Ising model on the triangles-in-kagome lattice, with J₁, J₁′, J₂, J₂′ and J₃′

The infinite triangles-in-kagome lattice has sites (2,0), (0,2), (2,2) of type A and (−1,−1), (2,−1), (1,1), (2,1), (−1,2), (1,2) of type B, repeated with periods (4,0) and (0,4), with metric R² = x² + xy + y². Each site has a spin σ = ±1, and H = Σ J σᵢσⱼ, counting each pair once, with couplings labelled by symmetry class.

class | R² | example | pairs per site
1 | 1 | (2,0) to (1,1), A–B | 4/3
1′ | 1 | (1,1) to (2,1), B–B | 2/3
2 | 3 | (2,0) to (1,2), A–B | 2/3
2′ | 3 | (2,−1) to (1,1), B–B | 2/3
3′ | 4 | (3,−1) to (1,1), B–B | 2/3

Bound the ground-state energy per site, E₀, for (J₁, J₁′, J₂, J₂′, J₃′) = (8, 9, 1, 1, 1), (−8, 7, 5, 3, 1), (5, 4, 4, 1, 5) and (5, 2, −2, −1, 1).

With spatial averages C = ⟨σᵢσⱼ⟩, the energy per site is E = (4/3)J₁C₁ + (2/3)J₁′C₁′ + (2/3)J₂C₂ + (2/3)J₂′C₂′ + (2/3)J₃′C₃′. An inequality that holds in every state of a small cluster can be averaged over all the cluster's symmetry images. That makes it a linear constraint on these moments in any configuration, periodic or not. Below, a, b, c, … are the values on a cluster's sites, in order, and brackets give the classes of their pairs. Each step adds a constraint that the last optimum violates, and minimizes E again. The steps were picked from a wider search, with the final certificate known.

For (8, 9, 1, 1, 1), E = (32/3)C₁ + 6C₁′ + (2/3)C₂ + (2/3)C₂′ + (2/3)C₃′. Term by term, E ≥ −56/3 at the moments (C₁, C₁′, C₂, C₂′, C₃′) = (−1, −1, −1, −1, −1).
On the equilateral triangle a (2,0), b (1,1), c (2,1) [ab, ac in class 1; bc in 1′], ⟨(a+b+c)²⟩ = 3 + 4C₁ + 2C₁′ ≥ 1, as the sum is odd, so L₁ = 1 + 2C₁ + C₁′ ≥ 0. It was −2 at the last optimum; now linear programming gives E ≥ −8 at (0, −1, −1, −1, −1).
On the triangle a (2,0), b (1,1), c (1,2) [ab in 1; bc in 1′; ac in 2], (a+b+c)² ≥ 1 gives L₂ = 1 + C₁ + C₁′ + C₂ ≥ 0. It was −1; now E ≥ −22/3 at (0, −1, 0, −1, −1).
On (1,1), (2,1), (1,2) [all pairs in class 1′], (a+b+c)² ≥ 1 gives L₃ = 1 + 3C₁′ ≥ 0. It was −2; now E ≥ −64/9 at (−1/3, −1/3, −1/3, −1, −1).
On (3,−1), (2,0), (1,1) [ab, bc in 1; ac in 3′], (a+b+c)² ≥ 1 gives L₄ = 1 + 2C₁ + C₃′ ≥ 0. It was −2/3; now E ≥ −20/3 at (−1/3, −1/3, −1/3, −1, −1/3).
On (2,−1), (2,0), (1,1) [ab, bc in 1; ac in 2′], (a+b+c)² ≥ 1 gives L₅ = 1 + 2C₁ + C₂′ ≥ 0. It was −2/3; now E ≥ −56/9 at (−1/3, −1/3, −1/3, −1/3, −1/3).
On a (2,−1), b (3,−1), c (2,0), d (1,1), e (2,1) [ac, bc, cd, ce in 1; ab, de in 1′; ad, be in 2′; ae, bd in 3′], ⟨(a+b+c+d+e)²⟩ = 5 + 8C₁ + 4C₁′ + 4C₂′ + 4C₃′ ≥ 1, so L₆ = 1 + 2C₁ + C₁′ + C₂′ + C₃′ ≥ 0. It was −2/3; now E ≥ −52/9 at (−1/3, −1/3, −1/3, −1/3, 1/3).
The certificate is E + 52/9 = (13/3)L₁ + (2/3)L₂ + (1/9)L₃ + (2/3)L₆, in which no term is negative. From above, a search of periodic cells suggests σ = −1 only at (1,1), (1,2), (3,2), (2,3), with periods (4,0), (0,4) (9-site cell). Per cell 8 of 12, 4 of 6, 4 of 6, 2 of 6 and 4 of 6 pairs are antiparallel, and the moments are (−1/3, −1/3, −1/3, 1/3, −1/3), so E₀ = −52/9.
Relative to the ordering energy (a uniformly random configuration’s energy minus this one’s), 52/9, the gap went 223%, 38%, 27%, 23%, 15%, 7.7%, 0, and dropping one constraint reopens it to 92% (L₁), 7.7% (L₂), 3.8% (L₃) or 7.7% (L₆).

For (−8, 7, 5, 3, 1), E = −(32/3)C₁ + (14/3)C₁′ + (10/3)C₂ + 2C₂′ + (2/3)C₃′. With L₁ to L₆, E ≥ −164/9 at (1, −1/3, −1, −1, −1).
On the sites of L₁, (b+c−a)² ≥ 1 gives L₇ = 1 − 2C₁ + C₁′ ≥ 0. It was −4/3; now E ≥ −12 at (1, 1, −1, −1, −1).
On the sites of L₅, (a−b+c)² ≥ 1 gives L₈ = 1 − 2C₁ + C₂′ ≥ 0. It was −2; now E ≥ −88/9 at (1/3, −1/3, −1, −1/3, −1).
On the sites of L₄, (a−b+c)² ≥ 1 gives L₉ = 1 − 2C₁ + C₃′ ≥ 0. It was −2/3; now E ≥ −28/3 at (1/3, −1/3, −1, −1/3, −1/3).
On the sites of L₆, ⟨(a+b−c+d+e)²⟩ = 5 − 8C₁ + 4C₁′ + 4C₂′ + 4C₃′ ≥ 1, so L₁₀ = 1 − 2C₁ + C₁′ + C₂′ + C₃′ ≥ 0. It was −2/3; now E ≥ −80/9 at (1/3, −1/3, −1, −1/3, 1/3).
The certificate is E + 80/9 = (2/9)L₃ + (10/3)L₇ + (4/3)L₈ + (2/3)L₁₀ + (10/3)(1 + C₂). Take σ = −1 only at (1,−2), (2,−2), (2,−1), (2,0), (2,1), (2,2), (3,2), (2,3), (2,5), with periods (4,0), (−4,8) (18-site cell). Per cell 8 of 24, 8 of 12, 12 of 12, 8 of 12 and 4 of 12 pairs are antiparallel, which matches the optimum, so E₀ = −80/9.
Relative to the ordering energy, 80/9, the gap went 105%, 35%, 10%, 5.0%, 0, and dropping one constraint reopens it to 45% (L₇), 20% (L₈) or 5.0% (L₁₀). Dropping just L₃ costs nothing. For general couplings the multipliers are (2J₁ + 2J₁′ + 2J₂′ − 2J₃′)/9 on L₃, (−2J₁ − 2J₂′)/3 on L₇, (2J₂′ − 2J₃′)/3 on L₈, 2J₃′/3 on L₁₀ and 2J₂/3 on (1 + C₂). Varying J₃′ alone, the proof holds for 0 ≤ J₃′ ≤ 2. Below 0 the structure is beaten by σ = +1 only where x + y ≡ 2 mod 4 (9-site cell), with moments (1/3, −1/3, −1, −1/3, 1).

For (5, 4, 4, 1, 5), E = (20/3)C₁ + (8/3)C₁′ + (8/3)C₂ + (2/3)C₂′ + (10/3)C₃′. With L₁ to L₁₀, E ≥ −6 at (0, 0, −1, 0, −1).
The certificate is E + 6 = 2L₂ + (5/3)L₄ + (2/3)L₆ + (2/3)(1 + C₂) + (1 + C₃′). Take σ = −1 only at (−2,−2), (0,−2), (1,−2), (5,−2), (2,−1), (3,−1), (−2,0), (2,0), (−2,1), (5,1), (−1,2), (0,2), (2,2), (3,2), (−1,3), (2,3), (−2,5), (1,5), with periods (8,0), (0,8) (36-site cell). Per cell 24 of 48, 12 of 24, 24 of 24, 12 of 24 and 24 of 24 pairs are antiparallel, which matches the optimum, so E₀ = −6.
Relative to the ordering energy, 6, dropping one constraint reopens the gap to 11% (L₂), 56% (L₄) or 1.6% (L₆). As C₁′ = L₂ − (1/2)L₄ − (1 + C₂) + (1/2)(1 + C₃′), any configuration within ε of E₀ has −(3/2)ε ≤ C₁′ ≤ (1/2)ε.

For (5, 2, −2, −1, 1), E = (20/3)C₁ + (4/3)C₁′ − (4/3)C₂ − (2/3)C₂′ + (2/3)C₃′. With L₁ to L₁₀, E ≥ −20/3 at (−1, 1, 1, 1, 1).
On the sites of L₂, (a+b−c)² ≥ 1 gives L₁₁ = 1 + C₁ − C₁′ − C₂ ≥ 0. It was −2; now E ≥ −44/9 at (−1/3, −1/3, 1, 1, −1/3).
The certificate is E + 44/9 = (20/9)L₁ + (2/3)L₄ + (8/9)L₁₁ + (4/9)(1 − C₂) + (2/3)(1 − C₂′). Take σ = +1 only where x − y ≡ 0 mod 3 (27-site cell). Per cell 24 of 36, 12 of 18, 0 of 18, 0 of 18 and 12 of 18 pairs are antiparallel, which matches the optimum, so E₀ = −44/9.
Relative to the ordering energy, 44/9, the gap went 36%, 0, and dropping one constraint reopens it to 55% (L₁), 9.1% (L₄) or 36% (L₁₁). The simpler choice of σ = −1 only where 2x + y ≡ 0, 1, 3, 6 mod 8 (18-site cell) has moments (−1/3, −1/3, 1, 1/3, −1/3), so the certificate's nonzero term is 1 − C₂′ = 2/3, and it lies (2/3)·(2/3) = 4/9 above the lower bound.

The searches whose results were kept took 0.5 s.